Free energy of a spin-2 Heisenberg cluster of four sites

Quantum spins a, b, c, d of size 2 have H = ΣJ S·S′ = −(a·d + b·d) + c·d. With ħ and Boltzmann's constant 1, bound F = −T ln Z at T = 4.

Bounds are rounded outwards (lower ones down, upper ones up), and the gaps between them come from the printed numbers.

There are 5⁴ = 625 states. With X = S(S + 1) = 6, the means mₙ of Hⁿ over them are m₁ = 0, m₂ = ΣJ²XX′/3 = (2×6² + 6²)/3 = 36 and, with no triangles, m₃ = −ΣJ³XX′/6 = −(−2×6² + 6²)/6 = 6. Exact integer traces give the next ones as 15768/5, 1686, 1869024/5, 393246.

Adding angular momenta, −d·(a + b) ≥ −8 and c·d ≥ −6, so H ≥ −14. Likewise −d·(a + b) ≤ 10 and c·d ≤ 4, so H ≤ 14.

Z/625 is the mean over the spectrum of φ(x) = exp(−(1/4)x), whose derivatives alternate in sign. A Gauss, Radau or Lobatto rule replaces the spectrum by a few weighted nodes with the same first K moments. It fixes none, one or both of those two ends as nodes, and the others are the roots of an orthogonal polynomial. By Hermite's remainder it overestimates Z if it has a node at −14, and otherwise underestimates it.
K = 2: Radau gives (9/58) φ(−14) + (49/58) φ(18/7) ≈ 5.139 + 0.444, so F ≥ −32.630.
   Radau gives (49/58) φ(−18/7) + (9/58) φ(14) ≈ 1.6068 + 0.0047, so F ≤ −27.659.
K = 3: Lobatto gives 0.09074 φ(−14) + 0.8163 φ(−3/80) + 0.09293 φ(14) ≈ 3.005 + 0.824 + 0.003, so F ≥ −31.125.
   Gauss, from the roots of 6x² − x − 216, gives 0.5069 φ((1 − √5185)/12) + 0.4931 φ((1 + √5185)/12) ≈ 2.225 + 0.108, so F ≤ −29.139.
K = 4: Radau, from the roots of 2435x² − 11236x − 59811, gives 0.048454 φ(−14) + 0.6145 φ(−3.160) + 0.3370 φ(7.774) ≈ 1.605 + 1.354 + 0.048, so F ≥ −30.155.
   Radau, from the roots of 2365x² + 10436x − 57291, gives 0.34601 φ(−7.6001) + 0.60357 φ(3.1874) + 0.050419 φ(14) ≈ 2.313 + 0.272 + 0.002, so F ≤ −29.553.
K = 5: Lobatto, from the roots of 1300725x² + 121220x − 31720137, gives 0.032134 φ(−14) + 0.46657 φ(−4.9851) + 0.4658 φ(4.892) + 0.03551 φ(14) ≈ 1.0641 + 1.6224 + 0.1371 + 0.0011, so F ≥ −29.905.
   Gauss, from the roots of x³ − 0.50867x² − 87.515x + 12.312, gives 0.21413 φ(−9.1755) + 0.5887 φ(0.1406) + 0.1972 φ(9.544) ≈ 2.123 + 0.568 + 0.018, so F ≤ −29.737.
K = 6: Radau, from the roots of x³ − 5.7909x² − 63.141x + 142.06, gives 0.0211752 φ(−14) + 0.323950 φ(−6.7293) + 0.518317 φ(2.0083) + 0.136558 φ(10.512) ≈ 0.701 + 1.742 + 0.314 + 0.010, so F ≥ −29.823.
   Radau, from the roots of x³ + 5.2481x² − 62.112x − 127.14, gives 0.147707 φ(−10.1378) + 0.51484 φ(−1.8585) + 0.3130 φ(6.748) + 0.02442 φ(14) ≈ 1.8625 + 0.8193 + 0.0579 + 0.0007, so F ≤ −29.783.

Twenty traces took 0.08 s. Gaps are relative to −T ln 625 − F, which is 4.05 at the last row's midpoint, and K = 11 is skipped.
K | F ≥ | F ≤ | gap
6 | −29.823 | −29.783 | 0.99%
7 | −29.8046 | −29.7964 | 0.20%
8 | −29.8004 | −29.7988 | 0.040%
9 | −29.79960 | −29.79934 | 0.0064%
10 | −29.799466 | −29.799427 | 0.00096%
12 | −29.79944430 | −29.79944358 | 1.8×10⁻⁵%
For the lower bound at K = 6, the floor −12.92 from a certified diagonalization gives −29.815.

Lieb's coherent-state bounds put Z/625 between those of classical spins of lengths S and S + 1. On this tree they are products of sinh(u)/u over bonds, where u is |J|/T times the two lengths. The shorter spins have u = 1 (×3) and the longer ones 9/4 (×3), so −34.57 ≤ F ≤ −27.68.

The susceptibility has χT = tr M²e^(−H/T)/Z, with M = ΣSᶻ. The same rules bound that trace, on the spectrum weighted by M², and it is divided by the opposite bound on Z. The mean of M² over all states is ΣX/3 = 8, that of M²H is (2/9)ΣJXX′ = −8, and higher powers of H give 244, −3184/5, 18612, −349072/5. With K = 12:
T | F ≥ | F ≤ | χT ≥ | χT ≤
16 | −104.118 | −104.117 | 8.408 | 8.409
8 | −53.681 | −53.680 | 8.631 | 8.632
4 | −29.800 | −29.799 | 8.639 | 8.640
2 | −19.515 | −19.514 | 8.076 | 8.080
1 | −15.58 | −15.53 | 7.01 | 7.63